First hole band in a continuum model of alternately twisted trilayer MoSe₂ at 1.5°

Take a moiré period of 12.6 nm and a mass of 0.6 mₑ, rounded so that a wave p = (h, j), in reciprocal vectors 60° apart, costs 21|p|² = 21(h² + hj + j²) meV. Summing over g = (1, 0), (−1, 1), (0, −1), and with illustrative couplings, one valley's holes see −10 Σ cos(g·r + 128°) in layer 1, −20 Σ cos(g·r − 128°) in layer 2 and −10 Σ cos(g·r + 128°) in layer 3. Tunnelling out of layer 2 multiplies by −6 Σ exp(iq·r), over q = (−1/3, −1/3), (2/3, −1/3), (−1/3, 2/3). Bloch vector k has p = k + G + K in layers 1 and 3 and k + G − K in layer 2, with K = (1/3, 1/3). G is any reciprocal vector. With bands E₁(k) ≤ E₂(k) ≤ …, bound the first one's width W and the gap Δ = min E₂ − max E₁, and test whether the band is topological.

Bounds not marked as approximate are rounded outwards (lower ones down, upper ones up), scaled squared distances up and margins down. Percentages and bounds on W and Δ come from the printed numbers.

The potential is at least −59.5 and the tunnelling at most 25.5 in norm, so H ≥ 21|p|² − 85. Using that on the waves beyond a cutoff, in the Schur complement, gives a lower matrix to set against Ritz's. At Γ and ±K, combine each wave with its turns by 120°, which takes (1, 0) to (−1, 1), and by 240°, weighted by 1, ωᵐ and ω²ᵐ, with ω = exp(2πi/3). H conserves this rotation index m, and the waves with |p|² ≤ 1/3 give these small matrices:

k | m | layer: diagonal entry | size of coupling | lowest level ≤ | with more waves
Γ | 0 | 1: 7 − 10 cos 128° ≈ 13.157; 2: 7 − 20 cos 128° ≈ 19.313; 3: 7 − 10 cos 128° ≈ 13.157 | 12, 12 | −1.012 | [−4.853, −4.852]
Γ | 1 | 1: 7 − 10 cos 248° ≈ 10.746; 2: 7 − 20 cos 248° ≈ 14.492; 3: 7 − 10 cos 248° ≈ 10.746 | 6, 6 | 3.930 | [−6.472, −6.471]
Γ | 2 | 1: 7 − 10 cos 8° ≈ −2.903; 2: 7 − 20 cos 8° ≈ −12.805; 3: 7 − 10 cos 8° ≈ −2.903 | 6, 6 | −17.678 | [−28.071, −28.070]
K | 0 | 1: 7 − 10 cos 128° ≈ 13.157; 2: 0; 3: 7 − 10 cos 128° ≈ 13.157 | 6√3, 6√3 | −9.523 | [−28.286, −28.285]
K | 1 | 1: 7 − 10 cos 8° ≈ −2.9027; 3: 7 − 10 cos 8° ≈ −2.9027 | 0 | −2.902 | [−9.733, −9.732]
K | 2 | 1: 7 − 10 cos 248° ≈ 10.7461; 3: 7 − 10 cos 248° ≈ 10.7461 | 0 | 10.747 | [−4.456, −4.455]
−K | 0 | 1: 0; 2: 7 − 20 cos 128° ≈ 19.313; 3: 0 | 6√3, 6√3 | −7.928 | [−13.103, −13.102]
−K | 1 | 2: 7 − 20 cos 8° ≈ −12.805 | – | −12.805 | [−27.987, −27.986]
−K | 2 | 2: 7 − 20 cos 248° ≈ 14.4921 | – | 14.493 | [−3.327, −3.326]

In the whole zone |k| ≤ 1/√3, and one lower matrix serves for all levels below −8 if the omitted waves lie higher:

waves | omitted waves at least | upper − lower for E₁ and E₂ at the corners
36 | 21(√(13/3) − 1/√3)² − 85 ≈ −37 | no bound
63 | 21(√(19/3) − 1/√3)² − 85 ≈ −6 | up to about 197
108 | 21(√(31/3) − 1/√3)² − 85 ≈ 61 | up to about 0.037
162 | 21(√(49/3) − 1/√3)² − 85 ≈ 167 | up to about 0.00028

The rotations and a mirror with complex conjugation leave 1/6 of the zone, a triangle with corners Γ = (0, 0), K′ = (2/3, −1/3) and K = (1/3, 1/3) (K′ is equivalent to −K). Cut it into cells, and let μ ≤ E₁ be the lower matrix's least eigenvalue. For any point c, μ − 21|k − c|² is concave in k, so its least value at the corners bounds the whole cell. With rounded entries, four triangles give E₁ ≥ −29.547:

corners | μ there | c | 21 × squared distance to c | least difference
Γ, (1/3, −1/6), (1/6, 1/6) | −28.071, −28.059, −28.159 | (0.17, 0.01) | 0.645, 0.610, 0.505 | −28.716
(1/6, 1/6), (1/3, −1/6), K | −28.159, −28.059, −28.286 | (0.33, 0.09) | 0.421, 1.366, 1.261 | −29.547
(1/3, −1/6), (1/2, 0), K | −28.059, −28.133, −28.286 | (0.33, 0.09) | 1.366, 0.456, 1.261 | −29.547
(1/3, −1/6), K′, (1/2, 0) | −28.059, −27.987, −28.133 | (0.49, −0.15) | 0.577, 0.682, 0.507 | −28.669

From above, freeze each cell's lowest state at its centre. Its energy is convex in k, so the corners prove E₁ ≤ −26.631:

corners | frozen state's energy there
Γ, (1/3, −1/6), (1/6, 1/6) | −27.474, −27.486, −27.546
(1/6, 1/6), (1/3, −1/6), K | −27.977, −26.649, −26.982
(1/3, −1/6), (1/2, 0), K | −26.631, −27.947, −26.999
(1/3, −1/6), K′, (1/2, 0) | −27.464, −27.368, −27.509

E₂ is bounded from below like E₁, after adding to the lower matrix a large multiple of the projector on the centre's lowest state, which has rank one. Conversely, E₁ ≤ −28.28516 at K, E₁ ≥ −27.98686 at −K and E₂ ≤ −13.10251 at −K, so Δ ≤ 14.88435 and W ≥ 0.29830. The slack is the distance to that, as a share of it. Now bisect the worst cell repeatedly, each half keeping its parent's bound if that is better. Here the corner values and distances aren't rounded.

triangles, at most | min E₁ ≥ | max E₁ ≤ | min E₂ ≥ | W ≤ | slack | time
4 | −29.487 | −26.631 | −13.180 | 2.856 | 857% | 0.7 s
16 | −28.534 | −27.687 | −13.103 | 0.847 | 184% | 2.9 s
64 | −28.288 | −27.970 | −13.103 | 0.318 | 6.6% | 8.0 s
256 | −28.28528 | −27.98669 | −13.10257 | 0.29859 | 0.097% | 29 s

So 0.29830 ≤ W ≤ 0.29859 and 14.88412 ≤ Δ ≤ 14.88435 meV. The band is isolated, with Δ/W ≥ 49, and has m = 2, 0 and 1 at Γ, K and −K. Up to sign, their sum is the Chern number modulo 3, so that is a multiple of 3, perhaps zero.

As the phase varies from its 128°, these are the lowest state's m and the least margin by which it lies below the next:

phase | Γ | K | −K
10° | 0, by 28 | 0, by 29 | 0, by 29
40° | 0, by 22 | 0, by 25 | 0, by 24
70° | 0, by 4.9 | 0, by 12 | 0, by 6.1
100° | 2, by 15 | 0, by 17 | 1, by 11
130° | 2, by 18 | 0, by 18 | 1, by 14
160° | 2, by 11 | 0, by 13 | 1, by 8.2

So bands 1 and 2 touch at Γ and −K between 70 and 100°.